Density-matrix conditions for a seven-site cluster with 12 bonds in the Hubbard model

The seven sites have one orbital each, and the 12 bonds are 1–2–3–4–5–6, 1–7, 2–6, 2–7, 3–6, 4–6, 4–7 and 5–7. The Hamiltonian is H = −t Σ hᵢⱼ + U Σ nᵢ↑nᵢ↓, where hᵢⱼ = Σσ (c†ᵢσ cⱼσ + h.c.) hops along a bond. Here t = 1 and U = 8, so energies are in units of t.

We bound E₀, the lowest energy of this finite lattice model with nine electrons and any spin, by minimizing ⟨H⟩ under conditions that every two-electron density matrix obeys. The dual solutions are verified in interval arithmetic.

Bounds are rounded outwards (lower ones down, upper ones up). Gaps, gains and their percentages come from the printed numbers.

The one-electron levels are −3.554, −1.209, −0.802, 0.555, 1.167, 1.596 and 2.247, so nine free electrons leave an open shell, with one in the orbital at 1.167. The best determinant found gives E₀ ≤ 10.654 and a Lanczos vector of spin 1/2 over 735 determinants gives E₀ ≤ 9.854, a correlation energy of 0.800.

Averaged over spin rotations and the symmetry (2↔7, 3↔5, 4↔6), the one- and two-electron density matrices have 353 distinct entries, which fix ⟨H⟩ and are tied by ⟨Σnᵢ⟩ = 9 and ⟨c†c(Σnᵢ − 9)⟩ = 0. Condition D asks for ⟨A†A⟩ ≥ 0 for every combination A of products cc, which gives blocks of 28 singlet and 21 triplet pairs. Alone, it lets all 36 electron pairs take the ground state of two electrons with the one-body terms divided by 8. That energy is at least −0.7563 for a singlet and −0.5954 for a triplet, so E₀ ≥ 36×(−0.7563) = −27.2268. This puts 7.75 electrons in one orbital.

Q does the same for c†c†, and G for c†c less a constant, with 49 charge and 49 spin operators. T1 and T2 ask for ⟨A†A + AA†⟩ ≥ 0 with A made of ccc or of c†cc, in which three-electron terms cancel; T2 has 343 spin-½ and 147 spin-3/2 operators. Symmetry splits the blocks further.

conditions | largest block | seconds | E₀ ≥ | gap/correlation energy
DQ | 16 | 0.2 | 8.628 | 153%
DG | 25 | 0.3 | 6.871 | 373%
DQG | 25 | 0.4 | 9.404 | 56%
DQG + T1 | 56 | 0.7 | 9.572 | 35%
DQG + T2 terms within a bond | 40 | 0.5 | 9.416 | 55%
DQG + T2 terms on any two sites | 67 | 0.6 | 9.470 | 48%
DQG + T1 + T2 | 172 | 5.6 | 9.725 | 16%
DQG at Sᶻ = ½, without the spin average | 49 | 2.3 | 9.468 | 48%

The optima found violate the missing conditions by these lowest eigenvalues, for A with a unit vector of coefficients over distinct products of spin orbitals.

optimum | Q (singlet, triplet) | G (charge, spin) | T1 (spin ½, 3/2) | T2 (spin ½, 3/2)
D | −3.1, −3.1 | −5.9, −27 | −3.3, −3.3 | −27, −27
DQ | imposed | −0.19, −0.30 | −0.14, −0.11 | −0.32, −0.37
DG | −0.25, −0.080 | imposed | −0.18, −0.054 | −0.27, −0.15
DQG | imposed | imposed | −0.051, −0.016 | −0.082, −0.046
DQG + T1 | imposed | imposed | imposed | −0.027, −0.026

A most violated T2 operator at the DQG optimum has 2%, 70% and 28% of its weight on one, two and three sites. Of the 0.321 that T1 and T2 gain together, T1 alone brings 52% and T2 within bonds 4%. Taking one block out of DQG lowers its unrounded bound by 2.268 for Q's singlets, 0.177 for G's spin block, 0.055 for Q's triplets, 0.046 for D's singlets and 0.034 for G's charge block, and by under 0.001 for D's triplets. Some of the uncertified optimal moments compare with the symmetry-averaged trial state's as follows.

moment | DQ | DQG | all five | trial state
⟨n₁⟩ | 1.275 | 1.253 | 1.255 | 1.234
⟨n₂⟩ | 1.292 | 1.325 | 1.339 | 1.356
⟨n₃⟩ | 1.278 | 1.271 | 1.256 | 1.247
⟨n₄⟩ | 1.292 | 1.278 | 1.277 | 1.280
⟨n₁↑n₁↓⟩ | 0.277 | 0.254 | 0.256 | 0.235
⟨n₂↑n₂↓⟩ | 0.298 | 0.338 | 0.356 | 0.374
⟨n₃↑n₃↓⟩ | 0.284 | 0.278 | 0.268 | 0.262
⟨n₄↑n₄↓⟩ | 0.297 | 0.288 | 0.293 | 0.300
⟨h₁₂⟩ | 0.658 | 0.613 | 0.579 | 0.553
⟨h₂₃⟩ | 0.664 | 0.613 | 0.572 | 0.540
⟨h₂₆⟩ | 0.683 | 0.621 | 0.648 | 0.665
⟨h₂₇⟩ | 0.587 | 0.600 | 0.630 | 0.661
⟨h₃₄⟩ | 0.963 | 0.753 | 0.716 | 0.754
⟨S₁·S₂⟩ | −0.083 | −0.008 | 0.013 | 0.023
⟨S₂·S₃⟩ | −0.125 | −0.062 | −0.028 | −0.0004
⟨S₂·S₆⟩ | −0.128 | −0.082 | −0.085 | −0.088
⟨S₂·S₇⟩ | −0.096 | −0.039 | −0.054 | −0.054
natural occupation 4 | 1.754 | 1.500 | 1.468 | 1.514
natural occupation 5 | 1.049 | 1.033 | 0.994 | 0.997
natural occupation 6 | 0.235 | 0.492 | 0.547 | 0.494

As the electron number N varies, the first three rungs give these lower bounds.

N | best determinant | trial spin | E₀ ≤ | DQ | DG | DQG | last gap/correlation energy
5 | −5.409 | 1/2 | −6.904 | −8.634 | −7.589 | −7.517 | 41%
6 | −4.335 | 0 | −5.778 | −8.195 | −6.609 | −6.555 | 54%
7 | −2.149 | 1/2 | −2.724 | −5.458 | −3.920 | −3.774 | 183%
8 | 4.083 | 0 | 3.042 | 0.718 | 0.798 | 2.018 | 98%
9 | 10.654 | 1/2 | 9.854 | 8.628 | 6.871 | 9.404 | 56%
10 | 18.436 | 0 | 18.054 | 17.329 | 14.223 | 17.841 | 56%
11 | 26.991 | 1/2 | 26.875 | 26.549 | 22.823 | 26.791 | 72%